How a potential on C4 polarizes the rest of 2-cyanopyridine

2-Cyanopyridine, C₆H₄N₂, is the planar ring N–C(CN)–CH–CH–CH–CH, numbered 1 to 6 in that order, with C7–N8 on C2. The ring atoms lie on a circle in the yz plane, with z pointing from its centre to N1 and numbers increasing from +z towards +y, and outside bonds are radial. It has N1–C2 = 1.33, C2–C3 = 1.41, C3–C4 = 1.40, C4–C5 = 1.40, C5–C6 = 1.40, C6–N1 = 1.33, C2–C7 = 1.44, C7–N8 = 1.16 and C–H = 1.09 Å. Ĥ is the Coulomb Hamiltonian of 8 π electrons (46 more are frozen) in 8 orbitals: π₁² π₂² π₃² π₄² of Hartree–Fock (RHF) in cc-pVDZ, and the 4 virtual π combinations closest to the STO-3G space. Its rounded integrals define a finite-basis problem, not the continuum one. Energies are in Eh, with totals counted from E(RHF) = −338.447 Eh. The Fock levels are π₁ −0.583 (26% on C2), π₂ −0.488, π₃ −0.405 (35% on C4), π₄ −0.366, π₅ 0.149 (25% on C2), π₆ 0.190 (32% on C6), π₇ 0.339 (29% on C7) and π₈ 0.453 (23% on C2). Percentages are uncertified weights of orbitals on atoms and, below, of vectors in excitations i → a of the RHF determinant (only the largest are listed).

ψ is the lowest of 1764 ¹A′ states (in Cs), with energy E₀. Let O_b be the number of π electrons on atom b, in Löwdin-orthogonalized projections of the valence STO-3G functions. Adding −εO_a to Ĥ, where a is C4, changes ⟨O_b⟩ by εR_b to first order. Bound R_b, first when b is C2. Bounds are rounded outwards. Widths are taken from the printed bounds; other table entries, intermediate steps and diagnostics use unrounded values.

As an exception, the self-response's ratio to the uncoupled one comes from the printed numbers. Its range is rounded outwards.

R_b = 2⟨f|K⁻¹|g⟩, where K = Ĥ − E₀, and f and g are the parts of O_aψ and O_bψ orthogonal to ψ. An untimed diagonalization, then verified, supplies ψ and the gap in K ⪰ Δ for each symmetry in which f has a part:
symmetry | states | lowest state | Δ | f consists of | ‖f‖ | ‖g‖ | ⟨f, g⟩
¹A′ | 1763 | 25% π₄ → π₆ | 0.235 | 28% π₃ → π₆ and 17% π₃ → π₇ | 0.604 | 0.6107 | 0.0054

For any x and y, with residuals r = f − Kx and s = g − Ky, J = ⟨f, y⟩ + ⟨x, s⟩ is off by ⟨r|K⁻¹|s⟩. As ‖2K⁻¹ − 1/Δ‖ ≤ 1/Δ, R_b lies in 2J + (⟨r, s⟩ ± ‖r‖‖s‖)/Δ (Barnsley–Robinson). With x = y = 0 this is (0.005385 ± 0.6040×0.6107)/0.235 ≈ [−1.55, 1.60]. Taking x = f/ω, with f's mean excitation energy ω = 0.512, and y likewise, gives 0.0410 + (0.005864 ± 0.1357×0.1707)/0.235 ≈ [−0.04, 0.17]. Later rows make J stationary in larger spaces: the span of O_cψ over all atoms c, or excitations of the determinant. Widths are relative to the uncertified R_b = 0.0664.
x and y | dimension | ms | 2J | centre shift | ± | R_b | relative width | R_a
x = y = 0 | 0 | 21 | 0 | 0.023 | 1.569 | [−1.55, 1.60] | 4740% | [0.00, 3.11]
x ∝ f, y ∝ g | 1 | 27 | 0.041 | 0.025 | 0.099 | [−0.04, 0.17] | 316% | [1.42, 1.59]
span of all O_cψ | 7 | 27 | 0.033 | 0.039 | 0.074 | [−0.01, 0.15] | 241% | [1.43, 1.58]
singles | 16 | 54 | 0.089 | −0.04 | 0.786 | [−0.74, 0.84] | 2380% | [1.16, 2.79]
up to doubles | 152 | 46 | 0.064 | 0.009 | 0.652 | [−0.58, 0.73] | 1970% | [1.23, 2.60]
up to triples | 568 | 46 | 0.07 | −0.014 | 0.072 | [−0.02, 0.13] | 226% | [1.47, 1.63]
up to quadruples | 1194 | 93 | 0.0669 | −0.0018 | 0.0397 | [0.025, 0.105] | 120% | [1.479, 1.567]
up to quintuples | 1610 | 160 | 0.06651 | −0.0004 | 0.00132 | [0.0647, 0.0675] | 4.2% | [1.4887, 1.4917]

2J is no bound off the diagonal: it is too high in the row 'singles' and too low in 'x ∝ f, y ∝ g'. The 7 vectors made from the correlated ψ give an interval 8.2 times narrower than the 152 excitations of the determinant.

For all atoms, beside the uncertified sum over uncoupled RHF orbitals:
b | bonds from C4 | ⟨f, g⟩ | uncoupled | x ∝ f, y ∝ g | span of all O_cψ | up to quintuples | first of all the trial spaces to fix the sign
C4 | 0 | 0.3648 | 1.459 | [1.42, 1.59] | [1.43, 1.58] | [1.4887, 1.4917] | x ∝ f, y ∝ g
C3 | 1 | −0.1748 | −0.601 | [−0.80, −0.61] | [−0.79, −0.62] | [−0.6965, −0.6936] | x ∝ f, y ∝ g
C5 | 1 | −0.1738 | −0.605 | [−0.79, −0.61] | [−0.78, −0.62] | [−0.6937, −0.6907] | x ∝ f, y ∝ g
C2 | 2 | 0.0054 | 0.010 | [−0.04, 0.17] | [−0.01, 0.15] | [0.0647, 0.0675] | up to quadruples
C6 | 2 | 0.0050 | 0.005 | [−0.02, 0.16] | [−0.01, 0.15] | [0.0650, 0.0679] | up to quadruples
N1 | 3 | −0.0257 | −0.268 | [−0.32, −0.14] | [−0.32, −0.16] | [−0.2344, −0.2315] | x ∝ f, y ∝ g
C7 | 3 | 0.0016 | −0.001 | [−0.032, 0.060] | [−0.016, 0.043] | [0.0126, 0.0147] | up to quintuples
N8 | 4 | −0.0025 | 0.001 | [−0.08, 0.05] | [−0.048, 0.016] | [−0.0173, −0.0151] | up to quintuples

Alternation of the sign with the number of bonds provably fails at C7 and N8. By the best bounds on R_a, the self-response is 1.02 to 1.03 times the uncoupled one.